Seven protons in the 0k17/2 shell with a 1/r repulsion: bounds on the lowest I = 1/2 level

Seven protons occupy one j = 17/2 orbit, a finite basis of 18 states. In MeV,
H = 2 n₀ + 1.78 n₂ + 1.62 n₄ + 1.51 n₆ + 1.44 n₈ + 1.39 n₁₀ + 1.37 n₁₂ + 1.38 n₁₄ + 1.46 n₁₆,
where n_J counts the pairs of angular momentum J = 0, 2, …, 16. The pair energies are the matrix elements of 1/r between oscillator orbitals, scaled and rounded. Bound E, the lowest of the eight levels with total spin I = 1/2.

Bounds are rounded outwards (lower ones down, upper ones up), and the certificate's collected terms down. Gaps and percentages come from the printed numbers.

⟨H⟩ depends only on the mean n_J ≥ 0, so minimizing it under any conditions that every state obeys bounds E from below. There are 7·6/2 = 21 pairs, so E ≥ 21·1.37 = 28.77. Written as a sum over pairs, I² fixes X = 6 n₂ + 20 n₄ + 42 n₆ + 72 n₈ + 110 n₁₀ + 156 n₁₂ + 210 n₁₄ + 272 n₁₆ at I(I + 1) + 7·5·j(j + 1) = 3/4 + 11305/4 = 2827. These sum rules give 28.96, at n₁₀ = 449/46 and n₁₂ = 517/46.

The square of the rank-k multipole operator (k = 2, …, 17) can't be negative. Recoupled into pairs, it is G_k = 7 + 2 Σ R_k(J) n_J ≥ 0, with R_k(J) = −18{17/2 17/2 J; 17/2 17/2 k} (a 6j symbol). With v particles unpaired (the seniority), the quasi-spin Casimir gives n₀ = (7 − v)(13 − v)/36. The levels divide into 3 with v = 5 and 5 with v = 7, so n₀ ≤ 4/9.

Of these 17 inequalities the minimum violates four. Each step imposes the violated one that raises the bound most. Only the closest runners-up are named, and bounds come from the unrounded minima.
1. G₂ = 7 + (6460 n₀ + 5749 n₂ + 4195 n₄ + 2050 n₆ − 290 n₈ − 2285 n₁₀ − 3251 n₁₂ − 2360 n₁₄ + 1360 n₁₆)/3230 is −11.2 there. Imposing G₂ ≥ 0 gives E ≥ 29.73, at n₈ ≈ 4.822, n₁₀ ≈ 11.856 and n₁₆ ≈ 4.322. In its place, G₁₂ (which was −2.2) would give 29.06, G₁₃ (which was −2.9) would give 29.04 and G₅ (which was −0.24) would give 28.97.
2. G₁₄ ≈ 7 + 2 n₀ − 0.7307 n₂ + 0.0619 n₄ + 0.518 n₆ − 0.6431 n₈ − 0.4883 n₁₀ − 0.0918 n₁₂ − 0.0053 n₁₄ − 0.0001 n₁₆ is −1.89 there. Imposing G₁₄ ≥ 0 gives E ≥ 29.74, at n₆ ≈ 0.4396, n₈ ≈ 11.165, n₁₄ ≈ 8.885 and n₁₆ ≈ 0.5106. In its place, G₅ (which was −5.5) would give 29.73 and G₁₃ (which was −0.26) would give 29.73.
3. G₄ = 7 + (14212 n₀ + 9229 n₂ + 763 n₄ − 5474 n₆ − 5126 n₈ + 935 n₁₀ + 5489 n₁₂ + 440 n₁₄ − 6256 n₁₆)/7106 is −1.29 there. Imposing G₄ ≥ 0 gives E ≥ 29.74, at n₆ ≈ 0.7772, n₈ ≈ 8.074, n₁₀ ≈ 4.462, n₁₄ ≈ 5.947 and n₁₆ ≈ 1.741. In its place, G₁₅ (which was −0.41) would give 29.74.
Now all 17 hold. For a certificate, subtract the conditions with rounded multipliers, collect terms, and give all 21 pairs the lowest coefficient:
H ≥ H − 0.077 G₂ − 0.00903 G₁₄ − 0.0011 G₄ + 0.000125 (X − 2827)
≥ −0.9633 + 1.8257 n₀ + 1.6488 n₂ + 1.5218 n₄ + 1.4625 n₆ + 1.4625 n₈ + 1.4624 n₁₀ + 1.4669 n₁₂ + 1.4624 n₁₄ + 1.4625 n₁₆
≥ −0.9633 + 21·1.4624 ≥ 29.74.
Leaving out one group at a time, the linear program falls to 29.04 without the even-rank G_k, and can spare seniority or the odd-rank G_k.

Trial states in this sector bound E from above. One of greatest G₂, with n_J ≈ 0.08, 1.58, 1.91, 2.69, 2.59, 2.62, 1.85, 2.99, 4.69, gives E ≤ 31.01. The best I = 1/2 vector in 1,117 determinants (0.5 s), with n_J ≈ 0.02, 0.42, 1.18, 2.11, 3.33, 3.44, 5.23, 2.57, 2.72, gives E ≤ 30.12. The best vector's excess of 0.38 MeV over 29.74 comes from the certificate's terms (multiplier times value in the unrounded state), led by 0.077·1.91 for G₂ (39%), 0.1864·0.417 for n₂ (20%), 0.0594·1.18 for n₄ (18%), 0.00903·3.58 for G₁₄ (9%) and 0.0045·5.23 for n₁₂ (6%). The other 8% is rounding and smaller terms.

For O of the form a†a†a† (T1) or a†a†a (T2), the three-body terms of O†O + OO† ≥ 0 cancel, which leaves 46 matrix conditions on the n_J, of size ≤ 9. Step 3 violates 23, above all T2 at rank 15/2. That one implies 153 n₀ + 90 n₂ + 97 n₄ + 8 n₆ − 31 n₈ + 3 n₁₀ + 35 n₁₂ + 3 n₁₄ − 5 n₁₆ ≥ 0, where step 3 has −222, and this cut alone gives 29.77. With all 46, a minimum (uncertified) has n_J ≈ 0, 0.00, 0.58, 2.25, 3.75, 5.67, 3.96, 1.52, 3.27.
conditions | E ≥ | gap | time
sum rules | 28.96 | 184% | <1 ms
linear program | 29.74 | 60% | 2 ms
+ T1 | 29.79 | 52% | 40 ms
+ T2 | 29.91 | 33% | 0.1 s
Gaps to the upper bound are shares of the 0.63 MeV spread of the pair energies. So 29.91 ≤ E ≤ 30.12 MeV, with the lower bound from the T2 row, whose own certificate isn't printed.

Adding ⟨H⟩ ≤ 30.12 and extremizing each n_J encloses its mean in the true lowest state.
J | linear program | + T1, T2
0 | 0.00 to 0.45 | 0.00 to 0.41
2 | 0.00 to 1.93 | 0.00 to 1.01
4 | 0.00 to 4.82 | 0.07 to 2.56
6 | 0.00 to 7.44 | 0.74 to 5.06
8 | 0.00 to 10.29 | 1.07 to 6.58
10 | 0.00 to 11.03 | 0.25 to 7.54
12 | 0.00 to 11.42 | 1.11 to 7.82
14 | 0.00 to 10.94 | 0.22 to 9.10
16 | 0.00 to 5.02 | 0.00 to 4.12